Casimir bounds for Mn₆ as a 6-site fragment of the triangular lattice

Site 1 is Mn³⁺ (s = 2); sites 2…6 are Mn⁴⁺ (s = 3/2). H = Σ J Sᵢ·Sⱼ over 7 bonds (model values, cm⁻¹):
J = 40 on 2–3, 4–5
J = 30 on 1–2, 1–5, 1–6, 2–6, 5–6
Bound E₀, the lowest of its 5120 energies, by splitting H into solvable pieces.

Bounds, including those in the coupled state's steps, are rounded outwards (lower ones down, upper ones up). Gaps, the slack and its shares come from the printed numbers.

If H is a sum of pieces, E₀ is at least the sum of their lowest eigenvalues. S(A) sums the spins on the sites A, so S(A)² = Σ s(s+1) + 2Σ Sᵢ·Sⱼ. Two such spins of sizes a and b, coupled to c (written a ⊗ b → c), have S(A)·S(B) = [c(c+1) − a(a+1) − b(b+1)]/2. Images are under (2 5)(3 4).

Minimizing each bond, E₀ ≥ −3×30×(3/2)×(2 + 1) − 2×40×(3/2)×(3/2 + 1) − 2×30×(3/2)×(3/2 + 1) = −930. That would need S₂·S(1,3,6) = −4.5 − 2×3.75 = −12, below its minimum −9.

A star is a site with some of its neighbours. A linear program shares the couplings among stars:
  30 S₂·S(1,3,6) ≥ −30×(3/2)×(5 + 1) = −270; likewise S₅·S(1,4,6)
  30 S₁·S₆ ≥ −30×(3/2)×(2 + 1) = −135
  10 S₂·S₃ ≥ −10×(3/2)×(3/2 + 1) = −37.5; likewise S₄·S₅
Pairs in several pieces get their full J: 30 + 10 = 40 on 2–3 (and pairs equivalent by symmetry). So E₀ ≥ −2×270 − 135 − 2×37.5 = −750. No weights do better: ⟨Sᵢ·Sⱼ⟩ = −3 on 1–2, 1–5; −4.5 on 1–6; −3.75 on 2–3, 4–5; −2.25 on 2–6, 5–6 obeys all such inequalities at this energy. But it makes S(1,2,6)² = 13.5 + 2×(−3 − 4.5 − 2.25) = −6, below its minimum 0.

Adding triangles:
  15 S₂·S(1,3,6) ≥ −15×(3/2)×(5 + 1) = −135; likewise S₅·S(1,4,6)
  7.5 S(1,2,6)² ≥ 0; likewise S(1,5,6)²
  25 S₂·S₃ ≥ −25×(3/2)×(3/2 + 1) = −93.75; likewise S₄·S₅
Pairs in several pieces get their full J: 2×15 = 30 on 1–2, 1–6, 2–6; 25 + 15 = 40 on 2–3 (and pairs equivalent by symmetry). Subtract the squares' s(s+1) terms, 30×3.75 + 15×6 = 202.5. So E₀ ≥ −2×135 − 2×93.75 − 202.5 = −660. Bicliques such as S(1,6)·S(2,5) gain nothing.

S(A)², S(B)² and S(A)·S(B) commute, so mixed pieces are solvable too, bonded or not:
  −10 S(1,6)·S(3,4) + 5 S(1,6)² is least at 5/2 ⊗ 3 → 11/2: −10×7.5 + 5×8.75 = −31.25
  30 S₂·S(1,3,6) + 5 S(1,3,6)² is least at 3/2 ⊗ 4 → 5/2: 30×(−7.5) + 5×20 = −125 [2 images]
  10 S₂·S₃ ≥ −10×(3/2)×(3/2 + 1) = −37.5; likewise S₄·S₅
Pairs in several pieces get their full J: 10 − 10 = 0 on 1–3, 3–6; 3×10 = 30 on 1–6; 30 + 10 = 40 on 2–3 (and pairs equivalent by symmetry). Subtract the squares' s(s+1) terms, 15×6 + 25×3.75 = 183.75. So E₀ ≥ −31.25 − 2×125 − 2×37.5 − 183.75 = −540.

Any state's mean energy bounds E₀ from above. A collinear state with 2, 5 down frustrates 1–6 and gives −4×90 − 2×67.5 + 90 = −405. In a coupled state Sᵢ acts as gᵢS(A) (projection theorem), with g = 1 at first. Joining A to B adds the energy K times the product S(A)·S(B), where K = Σ J gᵢgⱼ over the bonds between them:
  S₁ with S₆, 2 ⊗ 3/2 → 5/2: product (8.75 − 6 − 3.75)/2 = −0.5, K = 30, energy −15; g scales by (6 − 0.5)/8.75 = 22/35 and 13/35.
  S(1,6) with S₃, 5/2 ⊗ 3/2 → 4: product (20 − 8.75 − 3.75)/2 = 3.75, K = 0, energy 0; g scales by (8.75 + 3.75)/20 = 5/8 and 3/8.
  S(1,3,6) with S₂, 4 ⊗ 3/2 → 5/2: product (8.75 − 20 − 3.75)/2 = −7.5, K = 30×(11/28) + 40×(3/8) + 30×(13/56) = 33.75, energy −253.125; g scales by (20 − 7.5)/8.75 = 10/7 and −3/7.
  S(1,2,3,6) with S₄, 5/2 ⊗ 3/2 → 4: product (20 − 8.75 − 3.75)/2 = 3.75, K = 0, energy 0; g scales by (8.75 + 3.75)/20 = 5/8 and 3/8.
  S(1,2,3,4,6) with S₅, 4 ⊗ 3/2 → 5/2: product (8.75 − 20 − 3.75)/2 = −7.5, K = 30×(275/784) + 40×(3/8) + 30×(325/1568) = 3555/112, energy < −238.058.
So E₀ ≤ −15 − 253.125 − 238.058 < −506.18, with S = 5/2.

method | certified E₀ | relative gap to −517.54
7 bonds | ≥ −930.00 | 80%
+ 16 stars | ≥ −750.00 | 45%
+ 2 triangles | ≥ −660.00 | 28%
+ 1 biclique | ≥ −660.00 | 28%
5 pieces as above | ≥ −540.00 | 4.3%
SDP, ⟨O†O⟩ ≥ 0 for O linear in the spins (9 moments, <0.1 s) | ≥ −671.26 | 30%
SDP, O quadratic (75 moments, <0.1 s) | ≥ −518.56 | 0.20%
collinear | ≤ −405.00 | 22%
coupled | ≤ −506.18 | 2.2%
diagonalization (blocks ≤ 140, <0.1 s) | −517.55 to −517.54 | 0

Uncertified ⟨Sᵢ·Sⱼ⟩, averaged over images, in the ground state (coupled state in brackets): −2.74 (−2.79) on 1–2, −0.50 (−0.50) on 1–6, −3.02 (−2.81) on 2–3, −1.62 (−1.65) on 2–6. The last split's slack, −517.54 + 540 = 22.46, divides among its pieces by how far their means in that state (from unrounded correlations) exceed their minima:
piece | mean | minimum | share with images
10 S₂·S₃ | −30.16 | −37.5 | 65%
30 S₂·S(1,3,6) + 5 S(1,3,6)² | −122.9 | −125 | 19%
−10 S(1,6)·S(3,4) + 5 S(1,6)² | −27.7 | −31.25 | 16%

Diagonalization finds S = 5/2 for the ground state. It puts other total spins, led by 3/2, above −505.02, so at least 12.52 cm⁻¹ higher.